Moment hierarchy for the spin-1/2 XXZ model on an eight-coordinated hexagonal net, J = (1, 1), Δ = 3

Spins 1/2 with Pauli matrices X, Y, Z sit on an infinite eight-coordinated hexagonal net. Its 3D cell has six sites (A1 to A6), and A4(−1,0,0) is A4 shifted by (−1,0,0) cells. Each cell's 24 bonds form two symmetry classes:
class 1, J₁ = 1: A1–A4, A1–A4(−1,0,0), A1–A6, A1–A6(−1,−1,0), A2–A3, A2–A3(0,1,0), A2–A5, A2–A5(1,1,0), A3–A5, A3–A5(1,0,0), A4–A6, A4–A6(0,−1,0) (making sheets)
class 2, J₂ = 1: A1–A2, A1–A2(−1,−1,−1), A1–A3, A1–A3(−1,0,−1), A2–A4, A2–A4(0,1,1), A3–A6, A3–A6(0,−1,1), A4–A5, A4–A5(1,0,−1), A5–A6, A5–A6(−1,−1,1) (making a connected net)
H = Σ J (XᵢXⱼ + YᵢYⱼ + Δ ZᵢZⱼ) counts each bond once, with Δ = 3. Bound the ground-state energy per site, e.

Bounds and proved ranges are rounded outwards (lower ends down, upper ends up). Gaps and percentages come from the printed numbers.

Let t₁, t₂ be the means of ⟨XX + YY⟩ over each class and z₁, z₂ those of ⟨ZZ⟩ over each class. Then e = 2t₁ + 2t₂ + 6z₁ + 6z₂. Averaged over spin rotations about z, a bond has ⟨XX⟩ = ⟨YY⟩ = t/2. One bond splits into blocks with ZZ = −1 and 1, with levels −5, −1, 3. Term by term, e ≥ −4 × 5 = −20.0000.

Any state bounds e from above. These repeat a unit along the given cell vectors, perhaps with commuting or disjoint gates on top, so that interval arithmetic can evaluate them on the infinite lattice.
optimized unit | repeated by | e ≤
six unentangled spins | (1,0,0) (0,1,0) (0,0,1) | −4.3333
six spins with 24 commuting gates exp(−iθSᶻSᶻ), one a bond, in local axes | (1,0,0) (0,1,0) (0,0,1) | −4.7613
one 12-site cluster | (1,1,−1) (1,0,0) (0,1,1) | −4.6391
one 12-site cluster joined by three 4-site gates | (1,1,−1) (1,0,0) (0,1,1) | −4.7812

The matrix ⟨P†Q⟩ over any list of operators is positive semidefinite in every state. A ground state averaged over symmetries keeps its energy, so entries can be equated under translations and 24 point operations, and many vanish or coincide by spin symmetries and time reversal. Optimizing over the remaining entries, or moments, is a semidefinite program, whose dual certificate is verified in interval arithmetic. The list is centred on A1, with 1 included, and reach is the sum of an operator's sites' distances from the centre, in bonds. For example, with A1, A4, A2, A6 as sites 0 to 3, the matrix's real part includes
P \ Q | X₀ | X₁ | X₂ | iZ₀Y₂ | iZ₀Y₃
X₀ | 1 | (1/2)t₁ | (1/2)t₂ | (1/2)t₂ | (1/2)t₁
X₁ | (1/2)t₁ | 1 | (1/2)t₂ | 0 | 0
X₂ | (1/2)t₂ | (1/2)t₂ | 1 | −z₂ | 0
iZ₀Y₂ | (1/2)t₂ | 0 | −z₂ | 1 | ⟨Y₂Y₃⟩
iZ₀Y₃ | (1/2)t₁ | 0 | 0 | ⟨Y₂Y₃⟩ | 1

rung | operators added (how many) | moments | e ≥ | relative gap to −4.7812 | uncertified t₁, t₂, z₁, z₂ | seconds
1 | X, Y, Z to reach 1 (27); H's own bond strings to reach 1 (24) | 18 | −6.9919 | 46% | −0.42, −0.42, −0.44, −0.44 | <0.1
2 | X, Y, Z to reach 2 (129); H's own bond strings to reach 3 (168) | 1060 | −6.4691 | 35% | −0.62, −0.62, −0.33, −0.33 | 0.8
3 | other Pauli strings on bonds to reach 2 (96) | 1150 | −5.9182 | 24% | −0.48, −0.48, −0.33, −0.33 | 2
4 | X, Y, Z to reach 3 (423); H's own bond strings to reach 4 (264); other Pauli strings on bonds to reach 4 (528) | 3981 | −5.7404 | 20% | −0.44, −0.44, −0.33, −0.33 | 29

Starting from rung 3's −5.9182, each group of operators is either dropped or extended by one shell, and the extensions' gains were used to choose rung 4:
operators | e ≥ if dropped | next reach (how many) | moments | e ≥ if extended
X, Y, Z | −6.3046 | 3 (423) | 1416 | −5.8065
H's own bond strings | −6.4698 | 4 (264) | 1851 | −5.9182
other Pauli strings on bonds | −6.4691 | 3 (336) | 2170 | −5.8444
Dropping H's own bond strings costs most, 0.5516 or 49% of that rung's gap. Of the extensions that were run, that of X, Y, Z gains most, 0.1117 or 9.8% of that rung's gap.

Rung 4 raises the −20.0000 found by hand to −5.7404, with a separate certificate that isn't printed. So −5.7404 ≤ e ≤ −4.7812, which is 0.4479 to 1.4071 below the unentangled state's −4.3333. Minimizing and maximizing a mean under rung 3 and e ≤ −4.7812 bounds it too.
symmetry-averaged mean | rung 4, uncertified | best trial state | proved range
t₁ | −0.435 | −0.267 | −0.667 to 0.333
t₂ | −0.435 | −0.281 | −0.835 to 0.184
z₁ | −0.333 | −0.310 | not run
z₂ | −0.333 | −0.304 | −0.495 to −0.107
XX on A1–A5 (2 steps) | 0.323 | not run | −0.426 to 0.740
XX on A1–A4(0,1,0) (2 steps) | 0.091 | not run | −0.417 to 0.731
XX on A1–A2(0,0,−1) (3 steps) | −0.117 | not run | −0.523 to 0.519
XX on A1–A1(0,1,0) (3 steps) | −0.025 | not run | not run

At other values of Δ, rung 3 and a state with commuting gates, its repeating unit and angles chosen afresh for each row, give these bounds, beside the rung's uncertified means:
Δ | e ≥ | e ≤ | relative gap | t₁ | t₂ | z₁ | z₂ | XX on A1–A5
0 | −2.4151 | −2.0814 | 16% | −0.60 | −0.60 | −0.21 | −0.21 | 0.53
1 | −3.2894 | −2.5137 | 31% | −0.55 | −0.55 | −0.27 | −0.27 | 0.47
2 | −4.5851 | −3.5871 | 28% | −0.48 | −0.48 | −0.33 | −0.33 | 0.38
4 | −7.2515 | −5.9883 | 21% | −0.48 | −0.48 | −0.33 | −0.33 | 0.38
5 | −8.5848 | −7.2454 | 18% | −0.48 | −0.48 | −0.33 | −0.33 | 0.38
7 | −11.2514 | −9.8098 | 15% | −0.48 | −0.48 | −0.33 | −0.33 | 0.37